Sums of squares for the gap of an anisotropic spin-½ ladder with an exact ground state

On an infinite chain with the rung singlet |s⟩ and the rung triplets |+⟩, |0⟩, |−⟩, Ω has amplitudes ⋯A(s₁)A(s₂)⋯, where
A(s) = [[4,0], [0,4]]
A(+) = [[0,2], [0,0]]
A(0) = [[4,0], [0,−4]]
A(−) = [[0,0], [−1,0]]
In H = Σhᵢ, each h projects 2 adjacent sites on the kernel of their density matrix in Ω. Bound the bulk gap Δ.

All bounds are rounded outwards (lower ones down, upper ones up). The percentage width comes from the printed bounds, as does the factor after “at least”, which is rounded down.

The entries of A(s₁)A(s₂) give the 2-site states that occur in Ω:
(1,1): 16|ss⟩ + 16|s0⟩ − 2|+−⟩ + 16|0s⟩ + 16|00⟩
(1,2): 8|s+⟩ + 8|+s⟩ − 8|+0⟩ + 8|0+⟩
(2,1): −4|s−⟩ + 4|0−⟩ − 4|−s⟩ − 4|−0⟩
(2,2): 16|ss⟩ − 16|s0⟩ − 16|0s⟩ + 16|00⟩ − 2|−+⟩
They span 4 of 16 dimensions. Products of length 1 span all 2×2 matrices and 2 sites have exactly 4 zero-energy states. So on any longer stretch those differ only by their end indices, and Ω is the infinite chain's only one. The range of h, split into the parts P that it does not mix, is the orthogonal complement, spanned by these orthogonal vectors (squared norms in brackets):
P₁: φ₁ = |++⟩ (1)
P₂: φ₂ = |−−⟩ (1)
P₃: φ₃ = |ss⟩ − |00⟩ (2); φ₄ = |s0⟩ − |0s⟩ (2); φ₅ = |ss⟩ + 16|+−⟩ + |00⟩ + 16|−+⟩ (514); φ₆ = |s0⟩ + 16|+−⟩ + |0s⟩ − 16|−+⟩ (514)
P₄: φ₇ = |s+⟩ − |+s⟩ (2); φ₈ = |+0⟩ + |0+⟩ (2); φ₉ = |s+⟩ + |+s⟩ + |+0⟩ − |0+⟩ (4)
P₅: φ₁₀ = |s−⟩ + |0−⟩ (2); φ₁₁ = |−s⟩ − |−0⟩ (2); φ₁₂ = |s−⟩ − |0−⟩ − |−s⟩ − |−0⟩ (4)

The transfer map E(X) = ΣA(s)XA(s)ᵀ is [[32,4], [1,32]] on X₁₁,X₂₂ and 0 on X₁₂ (likewise transposed). From x²(x − 30)(x − 34) = 0 its top eigenvalue is λ = 34, with left eigenvector L = diag(1, 2) and right R = diag(2, 1). The next in modulus is 30, so the correlation length is 7.99.

Upper bound. Superpose, with phases zˣ = e^(ikx), the states in which site x has B in place of A, where B(s) = 2e₁₁, B(+) = e₁₂, B(0) = 2e₁₁, B(−) = 0 in matrix units eᵢⱼ. A term of H feels only the copies with B under it, and each φ with N ≠ 0 contributes:
φ | N = ⟨φ|BA + zAB⟩ | tr(N†LNR)/‖φ‖²
φ₅ | 16ze₁₁ − 16ze₂₂ | 512/257
φ₆ | 16ze₁₁ + 16ze₂₂ | 512/257
φ₇ | 4ze₁₂ | 8
φ₈ | 4ze₁₂ | 8
φ₁₂ | 4ze₂₁ | 16
The sum 9248/257, over λ²tr(LR) = 4624, is the energy per site: 2/257 at k = 0. Less their component 1/4 along Ω, copies 0,1,2,3 sites apart overlap by 1/16, 15/272, 225/4624, 0.0429, and the Fourier sum of all overlaps is the squared norm per site, 1. So Δ ≤ 2/257. The single mode Σₓe^(ikx)(Oₓ − ⟨O⟩)Ω with O = |s⟩⟨0| and k = 0 gives 0.119. Optimizing B on 1, 2, 3, 4 sites (12, 48, 192, 768 parameters, 4 s) gives Δ ≤ 2/257, 2/257, 2/257, 2/257 at k = 0.

A short certificate, checked exactly, is M = {h₁,h₂} + ΣᵢΣ_P aᵢ(P) Pᵢ ≥ 0, where h = ΣP:
P | a₁, a₂ | 1 − Σa
P₁, P₂, P₃ | 0.5, 0.493 | 0.007
P₄ | 0.497, 0.496 | 0.007
P₅ | 0.496, 0.497 | 0.007
The anticommutators have total weight 1 at distance 1, as in H², and farther terms commute and have products ≥ 0. So the translates of M add up to at most H² − 0.007H, and Δ ≥ 0.007.

Lower bounds. Let εₘ be the least nonzero level of m consecutive terms with open ends. Terms more than 1 apart commute, so their products are ≥ 0, and ‖h‖ ≤ 1. Squaring the block and adding its translates, as Knabe did, then gives Δ ≥ (mεₘ − 1)/(m − 1). More flexibly, a semidefinite program makes Σᵢⱼhᵢhⱼ/(m − |i − j|) − γΣhᵢ/m + Y⊗1 − 1⊗Y ≥ 0 on the block, where Y acts on the excited states of m − 1 terms, within each class of strings that they connect. Over all translates Y cancels and only distant products are missing, so H² ≥ γH and Δ ≥ γ.
m | largest matrix | εₘ ≥ | Knabe | unknowns in Y | γ | seconds
2 | 20 | 0.5038 | 0.0076 | 24 | 0.00778209 | 0.04
3 | 70 | 0.2983 | none | – | not run | 0.02
4 | 252 | 0.1972 | none | – | not run | 0.07

At m = 2, setting Y = 0 costs under 0.1% of γ.
The best trial state puts ≈0, ≈0, 11.0, 44.5, 44.5% of its energy in P₁, P₂, P₃, P₄, P₅.

So 0.00778209 ≤ Δ ≤ 2/257, a width of under 0.001% of the upper bound. The level ε₄ exceeds Δ by a factor of at least 25. A ring of 7 sites has gap 0.00778210 (uncertified).